An acceptor in a spherical valence band without spin–orbit coupling under uniaxial strain

The Luttinger parameters are γ₁ = 1 and γ₂ = γ₃ = −0.1. With spin-1 matrices J, in effective atomic units, H = 0.3p² + 0.3(p·J)² − 0.05J_z² − 1/r. Enclose E, the lowest level with F_z = L_z + J_z = 0 and odd parity, in the 3D continuum.

Bounds are rounded outwards (lower ones down, upper ones up), and each ε up to which W ≥ 0 is proved is rounded down. Gaps and percentages come from the printed numbers.

The bands' inverse masses are 1.2 and 0.6. At p = 0 the states J_z = 1, 0, −1 have energies −0.05, 0 and −0.05, so the lowest edge is E₀ = −0.05. The kinetic energy is ½p·Gp for a 9×9 matrix G, whose symmetric choice has eigenvalues 0, 0.9 (×5) and 1.5 (×3). The momenta commute, so 0.3iε_abc J_c can be added to G_ab for free, which makes them 0.6 (×6) and 1.8 (×3).

The kinetic energy is at least 0.3p², and the sector's lowest Coulomb level has n = 2, so E ≥ −1/(2·0.6·2²) − 0.05 ≥ −0.2584. From above, the trial function r e^(−λr) with nℓ, m, spin = 2p, 1, −1 has ⟨H⟩ = 0.48λ² − 0.5λ − 0.05, and λ = 0.52 gives E ≤ −0.1802.

To prove E ≥ ε, show that H − ε has no negative eigenvalue. For a share t of the kinetic energy, write H − ε = [t(p² + λ²)/2 − 1/r] + W. The bracket is diagonal in the Sturmians, which are Coulomb functions with the common exponent λ and ⟨1/r⟩ = 1. Its entries are tλn − 1, with n = radial nodes + ℓ + 1, so only the first few are negative. W is a sum of squares ‖Xψ‖². Projecting each Xψ on a few Sturmians can only lower it, and leaves a finite matrix (Bazley–Fox).

Now every square is projected on n ≤ N + 1 and ℓ ≤ max ℓ + 1. The upper bound is Rayleigh–Ritz's on n ≤ N, with its own λ, and both are checked in interval arithmetic.
N | max ℓ | functions | λ | t | lower | upper | gap/binding | seconds, given λ
2 | 1 | 3 | 0.8 | 0.599 | −0.24784 | −0.2454 | 0.012 | 0.05
3 | 2 | 6 | 0.8 | 0.599 | −0.24761 | −0.2464 | 0.0061 | 0.05
4 | 3 | 12 | 0.8 | 0.599 | −0.247543 | −0.247472 | 3.6e-4 | 0.05
6 | 5 | 27 | 0.8 | 0.599 | −0.2475196 | −0.2475115 | 4.1e-5 | 0.05
8 | 6 | 45 | 0.8 | 0.599 | −0.2475152 | −0.24751271 | 1.3e-5 | 0.05
11 | 7 | 84 | 0.8 | 0.599 | −0.24751359 | −0.24751301 | 2.9e-6 | 0.07
15 | 8 | 132 | 0.8 | 0.599 | −0.24751319 | −0.24751304 | 7.6e-7 | 0.1
The binding energy obeys 0.19751304 ≤ E₀ − E ≤ 0.19751319, and relative gaps use its lower end. The earlier lower bound falls short of the best upper one by 5.5% (heaviest mass).

At N = 8 and ε = −0.2475152, W = ½p·(G − 0.599)p + diag(0.0058352, 0.0558352, 0.0058352).

At N = 8 and λ = 0.8, a small t leaves more Sturmians with tλn < 1, and a large t makes W ≥ 0 fail sooner:
t | 1/(tλ) | W ≥ 0 is proved up to ε = | lower
0.06 | 20.8 | −0.0692 | none found
0.1 | 12.5 | −0.0820 | none found
0.3 | 4.17 | −0.1460 | −0.24770
0.59 | 2.12 | −0.2388 | −0.2475183
0.599 | 2.09 | −0.2417 | −0.2475152

The best Ritz function's moments (uncertified), with the first trial's in brackets, are ⟨1/r⟩ ≈ 0.408 (0.260), ⟨r⟩ ≈ 3.07 (4.81), ⟨p²⟩ ≈ 0.672 (0.270) and ⟨J_z²⟩ ≈ 0.866 (1.00). The weights of ℓ = 1, 3 and 5 are 0.9958, 0.0041 and 1.7e-6.

Other levels, bounded the same way:
sector | level | lower | upper | level − E ≥ | ≤
F_z = 1, even | 1 | −0.59901 | −0.59896 | −0.35150 | −0.35144
F_z = 0, even | 1 | −0.55133 | −0.55128 | −0.30382 | −0.30376
F_z = 1, odd | 1 | −0.18349 | −0.18348 | 0.06402 | 0.06404

The sector's lowest level of H + gJ_z² is concave in g, and its slope is the mean ⟨J_z²⟩. So the chords between lower bounds at ±g and E ≤ −0.24751304 enclose that mean.
g | lower at g | lower at −g | mean ≥ | ≤
0.01 | −0.23897409 | −0.25627070 | 0.853 | 0.876
0.002 | −0.24578632 | −0.24924896 | 0.8633 | 0.8680
0.0002 | −0.24734011 | −0.24768657 | 0.8646 | 0.8677